Bounds on ground-state correlations in the t–J model on the comb at n = 5/6

Spin-½ electrons move on an infinite one-dimensional lattice with sites A and B in each cell, and the operators c are projected so that no site is doubly occupied. Each cell's bonds, with the far end's cell offset in brackets, are of two types:
  α (backbone): A–A(1), with t = 1, J = 2
  β (teeth): A–B, with t = 1.5, J = 4.5
Coordination numbers are 3 for A, and 1 for B.

  H = Σ_bonds [−t T_ij + J(S_i·S_j − (1/4) n_i n_j)],

with T_ij = Σ_σ (c†_iσ c_jσ + h.c.), n_i = n_i↑ + n_i↓ and S_i the spin at i. There are n = 5/6 electrons per site, or 5/3 per cell, and e is the ground-state energy per site. What can be proved about ⟨n(A0) n(B0)⟩ and ⟨n(B0)⟩ and about other local means, in any ground state averaged over the translations and point symmetries of H? Sites are named by position, so B1 is site B of cell 1.

Bounds and proved ranges are rounded outwards (lower ends down, upper ends up). Percentages and ratios come from the printed numbers.

Averaging also over spin rotations changes none of the means bounded here. The state's expectation values (moments) have the given density, and obey four more kinds of constraint. Minimizing and maximizing a mean over all symmetric moments that do so is a semidefinite program, whose dual certifies the range.

Positivity: ⟨O†O⟩ ≥ 0 for every O on one bond, and for all linear combinations of the following. Operators are taken from windows: those of radius 0 to 3, counted in bonds, around the sites A0 A1 hold 2, 6, 10 and 14 sites. The largest supplies c_i. That of radius 2 supplies S_i; n_i; c†_i c_j; c_i c_j; ñ_i c_j; S_i c_j; S_i S_j; S_i c_l. Here a pair i, j is a bond; l is two bonds from i; ñ_i = n_i − 2/3. Adjoints and all spin components are included. Positivity is also imposed for all O on the sites A0 B0 A1 B1. These involve 740 moments and give e ≥ −2.1551.

Energy: a ground state lies below every trial state. Uncorrelated sites, filled at random, have energy −325/576. A Fermi sea with one fixed spin direction on each site in a quadrupled cell (a net spin of 0.06 per site, densities that differ by up to 0.67 on equivalent sites) gives e ≤ −1.3503. Matrix-product states of bond dimension 16, 40 and 100 give e ≤ −2.1356, −2.1366 and −2.1369. So the moments' energy is held below −2.1369.

Stationarity: ⟨[H, O]⟩ = 0 for every number-conserving O. A search among O of low degree gave eight independent equations with no new moments, raising the bound to −2.1545. An example follows. We write S_ij = ½ c†_i σ c_j + h.c. (σ being the Pauli matrices).
O = Σ_σ c†_iσ c_jσ − h.c., with i = B0, j = A0, gives after merging equivalent terms
  −3⟨n(A0)⟩ + 3⟨n(B0)⟩ + 2⟨T(B0,A1)⟩ − ⟨n(A0) T(B0,A1)⟩ + ⟨n(A1) T(A0,B0)⟩ + 4⟨S(A0)·S(B0,A1)⟩ − 4⟨S(A1)·S(A0,B0)⟩ = 0.
From the best trial state's unrounded means these terms are about −2.55, 2.45, 0.28, −0.09, 0.08, −0.28 and 0.11, which cancel to two decimals.

Stability: the state is a ground state of H − μN for some chemical potential μ, so ⟨O†[H − μN, O]⟩ ≥ 0. This is imposed for linear combinations of one-site operators from the window of radius 2. Since μ is unknown, they have to conserve N. For Hermitian O it is the sum rule ⟨[O, [H, O]]⟩ ≥ 0:
  O = n(A0) gives 1.5⟨T(A0,B0)⟩ + 2⟨T(A0,A1)⟩ ≥ 0;
  O = Sᶻ(A0) gives 0.375⟨T(A0,B0)⟩ − 3⟨S(A0)·S(B0)⟩ + 0.5⟨T(A0,A1)⟩ − (8/3)⟨S(A0)·S(A1)⟩ ≥ 0.

The table has the proved ranges as constraints are added, and then as some are weakened again.
constraints | ⟨n(A0) n(B0)⟩ | ⟨n(B0)⟩ | seconds
single bonds and energy | 0.666 to 0.834 | 0.666 to 1.000 | <0.1
positivity and energy | 0.711 to 0.818 | 0.762 to 0.844 | 4
+ stationarity | 0.720 to 0.817 | 0.776 to 0.833 | 4
+ stability | 0.720 to 0.817 | 0.776 to 0.833 | 4
all four, with the mean-field ceiling −1.3503 | 0.666 to 0.834 | 0.699 to 0.956 | 3
no energy ceiling | 0.666 to 0.834 | 0.699 to 0.958 | 3
no energy ceiling and no stability | 0.666 to 0.834 | 0.693 to 0.972 | 3
For ⟨n(A0) n(B0)⟩, stationarity narrows the range by 9.3%. With no ceiling it is 1.7 times as wide. For ⟨n(B0)⟩, stationarity narrows the range by 30%. With no ceiling it is 4.5 times as wide, and there stability cuts 7.2% of the range.

With all constraints, the proved ranges are these, beside uncertified values.
mean | bonds apart | proved range | best trial state | mean field
⟨n(B0)⟩ | 0 | 0.776 to 0.833 | 0.816 | 0.722
⟨n(A0)⟩ | 0 | 0.833 to 0.890 | 0.850 | 0.944
⟨T(A0,B0)⟩ | 1 | 0.027 to 0.208 | 0.108 | 0.208
⟨T(A0,A1)⟩ | 1 | 0.066 to 0.231 | 0.167 | 0.000
⟨T(A0,B1)⟩ | 2 | 0.045 to 0.228 | 0.138 | 0.000
⟨T(A0,A2)⟩ | 2 | −0.176 to 0.154 | −0.011 | 0.000
⟨T(A0,B2)⟩ | 3 | −0.207 to 0.171 | −0.027 | 0.000
⟨S(A0)·S(B0)⟩ | 1 | −0.601 to −0.515 | −0.566 | −0.167
⟨S(A0)·S(A1)⟩ | 1 | −0.159 to −0.035 | −0.082 | −0.222
⟨S(A0)·S(A2)⟩ | 2 | −0.056 to 0.082 | 0.010 | 0.222
⟨S(A0)·S(B1)⟩ | 2 | 0.003 to 0.096 | 0.045 | 0.140
⟨S(A0)·S(B2)⟩ | 3 | −0.092 to 0.067 | −0.009 | −0.140
⟨n(A0) n(B0)⟩ | 1 | 0.720 to 0.817 | 0.775 | 0.667
⟨n(A0) n(A1)⟩ | 1 | 0.670 to 0.817 | 0.722 | 0.889
⟨n(A0) n(A2)⟩ | 2 | 0.597 to 0.840 | 0.728 | 0.889
⟨n(A0) n(B1)⟩ | 2 | 0.674 to 0.800 | 0.702 | 0.673

The sign of the spin correlation is antiferromagnetic for ⟨S(A0)·S(B0)⟩ and ⟨S(A0)·S(A1)⟩, and ferromagnetic for ⟨S(A0)·S(B1)⟩, and left open for ⟨S(A0)·S(A2)⟩ and ⟨S(A0)·S(B2)⟩. The ranges prove, for instance, ⟨S(A0)·S(A1)⟩ > ⟨S(A0)·S(B0)⟩. They exclude the mean-field value of 13 of these means. The energy itself is known to 1.1% of the 1.5727 gained over the uncorrelated sites: −2.1545 ≤ e ≤ −2.1369.